Sturmian bounds for Li₂He₂H₄¹³⁺ as a piece of the triangular lattice

Nuclei 1–8, of charges 2, 1, 1, 3, 3, 1, 1, 2, are fixed in the xy plane at (0,0), (1,1), (2,0), (3,1), (5,1), (6,0), (7,1) and (8,0), with x in units of 0.25 and y in units of 0.25√3. An electron in ℝ³, at distances r₁, …, r₈ from them, has H = −½Δ − 2/r₁ − 1/r₂ − 1/r₃ − 3/r₄ − 3/r₅ − 1/r₆ − 1/r₇ − 2/r₈ in atomic units. We enclose its ground energy E.

Bounds are rounded outwards (lower ones down, upper ones up), and the ratios Mv/v up for E's lower bound and down for its upper one. Gaps and percentages of −E come from the printed bounds.

The point group C₂v makes the sites within {1,8}, {2,7}, {3,6} and {4,5} equivalent. The table gives the distances Rᵢⱼ, the potential of the other charges Zⱼ, and ⟨H⟩ (rounded up) in each nucleus's own 1s orbital. Distances, overlaps and matrices are shown rounded, but used unrounded.
site | to 1 | to 2 | to 3 | to 4 | to 5 | to 6 | to 7 | to 8 | Σ Zⱼ/Rᵢⱼ | 1s energy
1 | 0 | 0.5 | 0.5 | 0.866 | 1.32 | 1.5 | 1.80 | 2 | 12.0 | −12.5
2 | 0.5 | 0 | 0.5 | 0.5 | 1 | 1.32 | 1.5 | 1.80 | 17.5 | −10.3
3 | 0.5 | 0.5 | 0 | 0.5 | 0.866 | 1 | 1.32 | 1.5 | 18.6 | −10.7
4 | 0.866 | 0.5 | 0.5 | 0 | 0.5 | 0.866 | 1 | 1.32 | 16.0 | −19.1
Site 4 gives E ≤ −19.1, and merging all 14 units of charge gives E ≥ −98.

In the inner product of −½Δ + k²/2, k/rᵢ = Σₙ Pᵢₙ/n, where Pᵢₙ projects on the n² Sturmians of shell n about site i (hydrogen orbitals, all with exponent k). So H ≥ −k²/2 exactly when K = Σ ZᵢPᵢₙ/n is at most k (Birman–Schwinger). Past shell N, replacing 1/n by 1/(N+1) raises K and gives a lower bound on E, while replacing it by 0 gives an upper bound. As Σₙ Pᵢₙ = 1, either leaves a finite matrix.

For N = 1, K ≤ 7 + ½Σ ZᵢPᵢ₁, and that sum's nonzero eigenvalues are those of Mᵢⱼ = S(Rᵢⱼ)Zⱼ, with the overlap S(R) = (1+kR)e^(−kR). For a positive v, the top one lies between the least and greatest (Mv)ᵢ/vᵢ (Collatz–Wielandt). At k = 8.7, S(0.5) = 0.069, S(0.866) = 0.0046, S(1) = 0.0016 and the rest are under 0.0005. Here are M, with its columns summed over equivalent sites, and a v:
M | 1,8 | 2,7 | 3,6 | 4,5 | v | Mv/v
1 | 2.000 | 0.069 | 0.069 | 0.014 | 1 | 2.153
2 | 0.138 | 1.000 | 0.069 | 0.212 | 1 | 1.420
3 | 0.138 | 0.069 | 1.002 | 0.221 | 1 | 1.430
4 | 0.009 | 0.071 | 0.074 | 3.207 | 1 | 3.361
So K ≤ 7 + 3.361/2 ≤ 8.7, and E ≥ −37.845.
For the upper bound, K ≥ Σ ZᵢPᵢ₁. At k = 4.4, S(0.5) = 0.355, S(0.866) = 0.106, S(1) = 0.066, S(1.32) = 0.020, S(1.5) = 0.010, S(1.80) = 0.0032 and S(2) = 0.0015. Here are M, with its columns summed over equivalent sites, and a v:
M | 1,8 | 2,7 | 3,6 | 4,5 | v | Mv/v
1 | 2.003 | 0.358 | 0.365 | 0.380 | 1 | 5.349
2 | 0.716 | 1.010 | 0.375 | 1.263 | 2 | 4.899
3 | 0.730 | 0.375 | 1.066 | 1.383 | 2 | 5.263
4 | 0.253 | 0.421 | 0.461 | 4.064 | 5 | 4.467
So K reaches 4.467 ≥ 4.4, and E ≤ −9.68.

More shells, with k tuned, give these bounds in interval arithmetic. Only functions invariant under C₂v are needed, as the ground state is positive.
N | functions | tail 14/(N+1) | lower | upper | gap/(−E) | time
1 | 4 | 7 | −37.2 | −10.1 | 129% | 40 ms
2 | 16 | 14/3 | −25.5 | −14.2 | 54% | 40 ms
3 | 40 | 7/2 | −22.5 | −17.3 | 25% | 50 ms
4 | 80 | 14/5 | −21.6 | −19.1 | 12% | 50 ms
6 | 224 | 2 | −21.16 | −20.64 | 2.5% | 0.1 s
8 | 480 | 14/9 | −21.08 | −20.88 | 0.95% | 0.3 s
12 | 1456 | 14/13 | −21.033 | −20.978 | 0.26% | 3.6 s
13 | 1820 | 1 | −21.029 | −20.984 | 0.21% | 5.6 s
From N = 8 to 13 the gap falls like N^−3.1. The upper bound passes site 4's −19.1 by N = 6. An uncertified Ritz calculation in 416 Gaussians gives −21.012.

A cut only misprices the weight beyond it. Here, uncertified, are the N = 13 trial state's weights ⟨Pᵢₙ⟩ in percent, the Gaussians' ⟨1/rᵢ⟩ = −∂E/∂Zᵢ, and the same derivative of the N = 2 lower bound.
site | n=1 | 2 | 3 | 4 | 5 | 6 | 7 | n>7 | ⟨1/rᵢ⟩ | at N=2
1 | 0.6 | 3.9 | 13.7 | 25.7 | 25.8 | 14.7 | 6.3 | 9.3 | 0.982 | 1.98
2 | 4.4 | 18.2 | 30.8 | 24.6 | 11.7 | 4.6 | 2.0 | 3.7 | 1.44 | 2.14
3 | 7.0 | 24.5 | 34.9 | 20.6 | 6.8 | 2.4 | 1.2 | 2.6 | 1.63 | 2.20
4 | 46.4 | 31.9 | 15.4 | 4.0 | 1.1 | 0.4 | 0.2 | 0.6 | 2.96 | 4.22
So ⟨−½Δ⟩ ≈ −21.01 + 4×0.982 + 2×1.44 + 2×1.63 + 6×2.96 ≈ 6.8. Cutting only some sites from 8 shells to 2 drops the lower bound from −21.08 to −23.36 for {1,8} (11% of −E), −21.60 for {2,7} (2.5%), −21.45 for {3,6} (1.8%) and −21.33 for {4,5} (1.2%).

Taking one nucleus away, with the others fixed, releases its repulsion less the rise in E:
removed | N | new E | repulsion lost | net energy released
1 | 8 | [−19.18, −19.05] | [23.906, 23.907] | [21.92, 22.11]
2 | 8 | [−19.72, −19.54] | [17.531, 17.532] | [16.04, 16.27]
3 | 8 | [−19.54, −19.35] | [18.553, 18.554] | [16.87, 17.11]
4 | 8 | [−14.65, −14.50] | [47.927, 47.928] | [41.39, 41.60]
Losing nucleus 4 provably releases most among these.